Cutting a C₂₂H₁₆ hydrocarbon with four hexagons into fragments: lower bounds in the Hubbard model

The molecule is C₂₂H₁₆, with the SMILES C=C1C=CC2=CC3=CC=CC=C3C=C2C1=CC1=CC=CC=C1. Its 22 carbons, numbered in that order, have one π orbital each, and the 25 bonds are 1–2–…–22, 2–15, 5–14, 7–12 and 17–22. The Hamiltonian is H = −t Σ hᵢⱼ + U Σ nᵢ↑nᵢ↓, where hᵢⱼ = Σσ (c†ᵢσ cⱼσ + h.c.) hops along a bond. Here t = 1 and U = 6, so energies are in units of t.

We bound E₀, the lowest energy of this finite lattice model with 22 π electrons, using interacting pieces of at most six atoms.

Bounds are rounded outwards (lower ones down, upper ones up). Gaps and percentages come from the printed numbers.

From above, the best determinant found, which breaks spin symmetry with |n↑ − n↓| up to 0.95, gives −8.027 and a matrix-product state of bond dimension 300 gives E₀ ≤ −10.211, with a hopping energy of −18.9. For a lower bound, put xᵢ = nᵢ − 1 and qᵢ = xᵢ²/2. Since Σxᵢ = 0, the on-site terms equal 6Σqᵢ. If H is cut into pieces, E₀ is at least the sum of their lowest eigenvalues, each taken over all electron numbers N and spins S (Anderson's bound).

Start with the stars (an atom and its neighbours). A piece that lies inside a larger one is dropped. Each term is shared equally among those of the 21 pieces that contain it. Like pieces share a row.

piece | how many | N, S | energy ≥
−h₁₂ − (1/2)(h₂₃ + h₂,₁₅) + 6q₁ + 2(q₂ + q₃) + (3/2)q₁₅ | 1 | 4, 1 | −1.1307
−(1/2)(h₂₃ + h₃₄) + 2(q₂ + q₃ + q₄) | 6 | 3, 1/2 | −0.6181
−(1/2)(h₂,₁₅ + h₁₄,₁₅ + h₁₅,₁₆) + 2(q₂ + q₁₆) + (3/2)(q₁₄ + q₁₅) | 4 | 4, 1 | −0.9086
−(1/2)(h₃₄ + h₄₅) + 2(q₃ + q₄) + (3/2)q₅ | 5 | 3, 1/2 | −0.6500
−(1/2)(h₅₆ + h₆₇) + (3/2)(q₅ + q₇) + 2q₆ | 3 | 3, 1/2 | −0.6813
−(1/2)(h₅,₁₄ + h₁₃,₁₄ + h₁₄,₁₅) + (3/2)(q₅ + q₁₄ + q₁₅) + 2q₁₃ | 1 | 4, 1 | −0.9391
−(1/2)(h₁₆,₁₇ + h₁₇,₁₈ + h₁₇,₂₂) + 2(q₁₆ + q₁₈ + q₂₂) + (3/2)q₁₇ | 1 | 4, 1 | −0.8773

So E₀ ≥ −1.1307 − 6×0.6181 − 4×0.9086 − 5×0.6500 − 3×0.6813 − 0.9391 − 0.8773 = −15.5840. The pieces' ground states disagree: ⟨h₂₃⟩ is 0.68 in {1, 2, 3, 15} but 1.05 in {2, 3, 4} (the symmetry-averaged trial state has 0.59), and ⟨q₁₅⟩ is 0.042 in {1, 2, 3, 15} but 0.141 in {2, 14, 15, 16} (the trial state has 0.075). Moving a little of a term to the piece where it contributes the higher energy raises the sum.

The next table tunes the shares, then adds a free-electron piece that spans the whole graph (its minimum is −Σ|one-electron levels|), and then lets overlapping pieces trade terms Sᵢ·Sⱼ, xᵢxⱼ and longer hops that cancel in the sum. A linking piece is a bond that those rings miss, with its neighbours if that makes at most six.

pieces | how many | atoms in each | equal | tuned | free piece | trades | gap/hopping energy | seconds
bonds | 25 | 2 | −27.08 | −26.91 | −22.59 | −22.59 | 65% | 5.6
stars | 21 | 3–4 | −15.59 | −12.81 | −12.81 | −12.68 | 13% | 9.7
connected triples | 35 | 3 | −17.22 | −15.00 | −15.00 | −14.93 | 25% | 17
hexagons with linking pieces | 7 | 4–6 | −13.30 | −12.24 | −12.24 | −12.09 | 9.9% | 25
connected sets of four | 55 | 4 | −16.66 | −12.38 | −12.38 | −11.95 | 9.2% | 120
bonds with all their neighbours | 24 | 4–6 | −14.90 | −11.83 | −11.83 | −11.51 | 6.9% | 75

For the bonds with all their neighbours, the three steps remove 65%, 0% and 7% of the equal shares' gap. The connected sets of four end above the hexagons with linking pieces, although the latter have up to six atoms.

Here is a whole certificate on the hexagons with linking pieces, with the shares from the column “tuned” rounded. A piece's slack is its mean in the trial state less its bound.

piece | copies | N, S | energy ≥ | slack
−h₁₂ − 0.6h₂₃ − 0.5h₂,₁₅ + 6q₁ + 5.9q₂ + 0.6q₃ − 0.1q₁₅ | 1 | 4, 1 | −0.946 | 0.082
−0.4h₂₃ − (h₃₄ + h₄₅) − 0.5h₅,₁₄ − 0.2h₁₄,₁₅ − 0.1(q₂ + q₁₅) + 5.4q₃ + 6q₄ + 3.2q₅ + 1.8q₁₄ | 1 | 6, 0 | −1.584 | 0.397
−0.5h₂,₁₅ − 0.8(h₁₄,₁₅ + h₁₅,₁₆) − 0.2h₁₆,₁₇ + 0.2q₂ + 1.1q₁₄ + 6.3q₁₅ + 2.9q₁₆ − 0.1q₁₇ | 1 | 5, 1/2 | −1.117 | 0.285
−(h₅₆ + h₆₇ + h₁₂,₁₃ + h₁₃,₁₄) − 0.5h₅,₁₄ − 0.4h₇,₁₂ + 2.8(q₅ + q₇ + q₁₂) + 6(q₆ + q₁₃) + 3.1q₁₄ | 1 | 6, 0 | −2.705 | 0.636
−(h₇₈ + h₈₉ + h₉,₁₀ + h₁₀,₁₁ + h₁₁,₁₂) − 0.6h₇,₁₂ + 3.2(q₇ + q₁₂) + 6(q₈ + q₉ + q₁₀ + q₁₁) | 1 | 6, 0 | −2.756 | 0.424
−0.2h₁₅,₁₆ − 0.8h₁₆,₁₇ − 0.6(h₁₇,₁₈ + h₁₇,₂₂) − 0.1q₁₅ + 3.1q₁₆ + 6.6q₁₇ + 0.6(q₁₈ + q₂₂) | 1 | 5, 1/2 | −0.970 | 0.172
−0.4(h₁₇,₁₈ + h₁₇,₂₂) − (h₁₈,₁₉ + h₁₉,₂₀ + h₂₀,₂₁ + h₂₁,₂₂) − 0.5q₁₇ + 5.4(q₁₈ + q₂₂) + 6(q₁₉ + q₂₀ + q₂₁) | 1 | 6, 0 | −2.185 | 0.057

So E₀ ≥ −0.946 − 1.584 − 1.117 − 2.705 − 2.756 − 0.970 − 2.185 = −12.263. The slacks add up to 2.053, which is this certificate's gap up to rounding, and 31% of that lies in the piece on {5, 6, 7, 12, 13, 14}. The best entry in the table of all the cuts gives −11.51 ≤ E₀ ≤ −10.211.